A particle in an undecomino

· A B · ·
C D E F G
H I J K ·

A to K are unit squares. Bound the lowest eigenvalue λ of the continuum −∇² in the lettered region, with ψ = 0 on its walls. Which shared edges matter most to the lower bound?

Bounds are rounded outwards (lower ones down, upper ones up). Gaps and losses come from the printed bounds.

Enlarging the region lowers λ, so the enclosing 5×3 box gives λ ≥ π²(1/25 + 1/9) ≥ 1.491. Rounding it into a disc of the same area 11 also lowers it (Faber–Krahn), so λ ≥ 2.4048²π/11 ≥ 1.651. Along a wall-to-wall chord of length ℓ, the kinetic energy is at least π²/ℓ² per unit probability. Summed over the axis-parallel chords through a point, 1/ℓ² is 1/25 + 1/9 = 34/225 in D and E; 1/16 + 1/9 = 25/144 in I and J; 1/25 + 1/4 = 29/100 in C and F; 1/16 + 1/4 = 5/16 in H and K; 1/9 + 1/4 = 13/36 in A and B; 1/25 + 1 = 26/25 in G. So λ ≥ 34π²/225 ≥ 1.491.

The inscribed 4×2 rectangle CDEFHIJK gives λ ≤ 5π²/16 ≤ 3.085. A better trial state mixes the normalized ground states of two rectangles, each extended by zero: u₁ on CDEFHIJK (4×2, level 3.085) and u₂ on ABDEIJ (2×3, level 3.565). Where they overlap, (∫uᵢuⱼ, ∫∇uᵢ·∇uⱼ) is (0.687, 1.18) for u₁u₂. These are rounded to the safe side, and ψ = 10u₁ + 7u₂ has ∫ψ² ≥ 245.18 and ∫|∇ψ|² ≤ 648.385, so λ ≤ 2.645.

Hersch's method gives each shared edge its own number p, and adds p∫ψ² over that edge to the energy on one side and −p∫ψ² on the other, which changes nothing in total. Each square then separates into intervals with these Robin coefficients at their ends (∞ at walls), and λ is at least the lowest square's level. The table gives each interval's two coefficients and its ground state, with rounded constants and coordinates measured within the square, and adds up the exact levels, each rounded down.

square | x ends: ground state | y ends: ground state | level ≥
A | (∞, −0.02): sin(1.56x) | (−1.09, ∞): sinh(0.524(1−y)) | 2.427 − 0.275 = 2.152
B | (0.02, ∞): sin(1.58(1−x)) | (−1.11, ∞): sinh(0.581(1−y)) | 2.507 − 0.338 = 2.169
C | (∞, −1.34): sinh(1.05x) | (0.42, ∞): sin(1.80(1−y)) | −1.093 + 3.240 = 2.147
D | (1.34, −0.02): cos(0.939x − 0.96) | (0.42, 1.09): cos(1.13y − 0.36) | 0.880 + 1.268 = 2.148
E | (0.02, 1.23): cos(0.940x − 0.021) | (0.41, 1.11): cos(1.13y − 0.35) | 0.883 + 1.269 = 2.152
F | (−1.23, 2.8): sinh(1.12(1−x) + 0.43) | (0.54, ∞): sin(1.85(1−y)) | −1.263 + 3.438 = 2.175
G | (−2.8, ∞): sinh(2.78(1−x)) | (∞, ∞): sin(πy) | −7.720 + 9.869 = 2.149
H | (∞, −0.79): sin(0.777x) | (∞, −0.42): sin(1.25y) | 0.604 + 1.551 = 2.155
I | (0.79, −0.02): cos(0.771x − 0.80) | (∞, −0.42): sin(1.25y) | 0.595 + 1.551 = 2.146
J | (0.02, 0.68): cos(0.758x − 0.026) | (∞, −0.41): sin(1.26y) | 0.574 + 1.575 = 2.149
K | (−0.68, ∞): sin(0.949(1−x)) | (∞, −0.54): sin(1.12y) | 0.900 + 1.259 = 2.159

Hence λ ≥ 2.146, set by I. Subdividing tightens this. Each row below uses the optimal p on its grid for the lower bound, and Rayleigh–Ritz with piecewise biquadratic functions for the upper one. Graded parts grow as 1:3:5:… from both ends.

parts per side | numbers p | functions | lower | upper | gap/upper | time
1 | 14 | 29 | 2.152 | 2.311 | 6.9% | 9 ms
2 equal | 72 | 145 | 2.208 | 2.291 | 3.6% | 20 ms
4 equal | 320 | 641 | 2.244 | 2.284 | 1.8% | 40 ms
8 equal | 1344 | 2689 | 2.263 | 2.281 | 0.79% | 0.1 s
8 graded | 1344 | 2689 | 2.2705 | 2.2796 | 0.40% | 0.2 s
16 graded | 5504 | 11009 | 2.2766 | 2.2793 | 0.12% | 0.6 s

The certificate's 2.146 closes 79% of the gap between Faber–Krahn's 1.651 and the upper bound 2.2793.

The undivided squares give 2.152 with optimal p. Here one edge at a time is held at p = 0, a plain Neumann cut, and the others are re-optimized.

edge | size of its best p | λ ≥ | loss
C–D | 1.34 | 1.905 | 0.247
E–F | 1.24 | 1.913 | 0.239
B–E | 1.11 | 1.914 | 0.238
A–D | 1.09 | 1.925 | 0.227
E–J | 0.41 | 2.082 | 0.070
D–I | 0.42 | 2.082 | 0.070
H–I | 0.80 | 2.104 | 0.048
J–K | 0.69 | 2.110 | 0.042
F–G | 2.80 | 2.113 | 0.039
F–K | 0.54 | 2.126 | 0.026
C–H | 0.41 | 2.141 | 0.011
D–E or I–J or A–B | 0.02 | 2.152 | <0.001

The largest p, 2.80 at F–G, isn't the most needed: its two squares hold 4.0% of the best trial state, and those of C–D hold 30%.